Random springs in a harmonic comb: the zero-point energy

Atoms of mass 1 (A) and 4 (B) on the infinite comb (a backbone of A sites, each with one B site hanging from it) have one displacement x each. An A site (1/2 of all) has 2 backbone bonds and 1 tooth bond, and a B site has 1 tooth bond. A bond costs ½K(x_i − x_j)², with K = 2 (backbone) and 1 (tooth). Independently, with probability 1/2, each bond has its stiffness multiplied by 4.
Bound the quantum ground-state energy per atom, e, with ħ = 1.

Bounds and ranges, including those in percent, are rounded outwards (lower ends down, upper ends up). Gaps and other percentages come from the printed bounds.

Let ξ = 1 or 4 be the factor on a bond's stiffness, so that ξ_k = ⟨ξᵏ⟩ = 5/2, 17/2, 65/2, 257/2. With D the force-constant matrix in mass-weighted coordinates, e = ½ tr √D per atom. This is 0.63585 to 0.63592 if every ξ = 1, and 1.27171 to 1.27184 if every ξ = 4. It is jointly concave in the ξ's and, as a trace norm, jointly convex in their square roots. By Jensen's inequality, the uniform crystal with ξ = 5/2 gives e ≤ 1.0055, and that with ξ = 9/4 = ⟨√ξ⟩² gives e ≥ 0.9537. The latter is also the energy of two pure domains, up to rounding.

At most μ₀ = 1 mode per atom can have ω > 0. The moments μ_k = tr Dᵏ per atom are sums over closed walks on the springs. Staying on one has the weight K(1/m_i + 1/m_j), and stepping to another at the same atom ±K/m. Using one bond j times brings a factor ξ_j:
μ₁ = (21/8)ξ₁ = 105/16
μ₂ = (281/32)ξ₂ + 8ξ₁² = 7977/64
μ₃ = (4221/128)ξ₃ + (159/2)ξ₁ξ₂ + 12ξ₁³ = 754845/256
μ₄ = (66161/512)ξ₄ + (793/2)ξ₁ξ₃ + 192ξ₂² + 260ξ₁²ξ₂ = 78341105/1024

Now 2e sums ω over the modes, and μ_k sums ω²ᵏ. By Hölder's inequality, e ≤ ½√(μ₀μ₁) ≤ 1.2809 and e ≥ ½√(μ₁³/μ₂) ≥ 0.7529. Polynomials that are nonnegative for ω ≥ 0 and have no odd power beyond ω, summed over the modes, do better:
(ω − 1.5)²(ω − 5)²(ω² + 13ω + 49.75) = ω⁶ − 62ω⁴ + 1636.9375ω² − 4119.375ω + 2798.4375 ≥ 0, so 8238.75e ≤ 2798.4375μ₀ + 1636.9375μ₁ − 62μ₂ + μ₃, or e ≤ 1.0635.
ω(ω − 3)²(ω − 5)²(79ω³ + 1264ω² + 7201ω + 15360) = 79ω⁸ − 5597ω⁶ + 145549ω⁴ − 2066175ω² + 3456000ω ≥ 0, so 6912000e ≥ 2066175μ₁ − 145549μ₂ + 5597μ₃ − 79μ₄, or e ≥ 0.8503.

Such polynomials with n double roots need the moments up to μ_2n, and the best roots are Gauss nodes. The moments are exact, from an expansion in the fluctuations of ξ with the listed number of terms.
n | μ_2n/μ_(2n−1) | terms | e ≥ | e ≤ | gap/upper bound | seconds from n − 1 to n
2 | 25.9 | 65 | 0.853 | 1.063 | 20% | 0.002
3 | 28.3 | 258 | 0.887 | 1.012 | 12% | 0.003
4 | 29.5 | 872 | 0.907 | 0.989 | 8.3% | 0.005
5 | 30.3 | 2716 | 0.922 | 0.980 | 5.9% | 0.009
6 | 30.9 | 8168 | 0.935 | 0.976 | 4.2% | 0.03
8 | 31.7 | 67724 | 0.9508 | 0.9720 | 2.2% | 0.3
10 | 32.2 | 531952 | 0.9569 | 0.9703 | 1.4% | 3
11 | 32.4 | 1474656 | 0.9584 | 0.9697 | 1.2% | 8
In all, 0.9584 ≤ e ≤ 0.9697.

The random mixture lies 0.4% to 1.7% above two pure domains. At other probabilities, with n = 10 or the domains for the lower bound:
probability | μ₁ | μ₂ | e ≥ | e ≤ | excess over domains
0.1 | 3.4125 | 35.473125 | 0.6994 (domains) | 0.7072 | at most 1.2%
0.25 | 4.59375 | 66.211 | 0.7948 (domains) | 0.8079 | at most 1.7%
0.75 | 8.53125 | 192.07 | 1.1143 | 1.1257 | 0.1% to 1.2%
0.9 | 9.7125 | 236.85 | 1.2081 (domains) | 1.2154 | at most 0.61%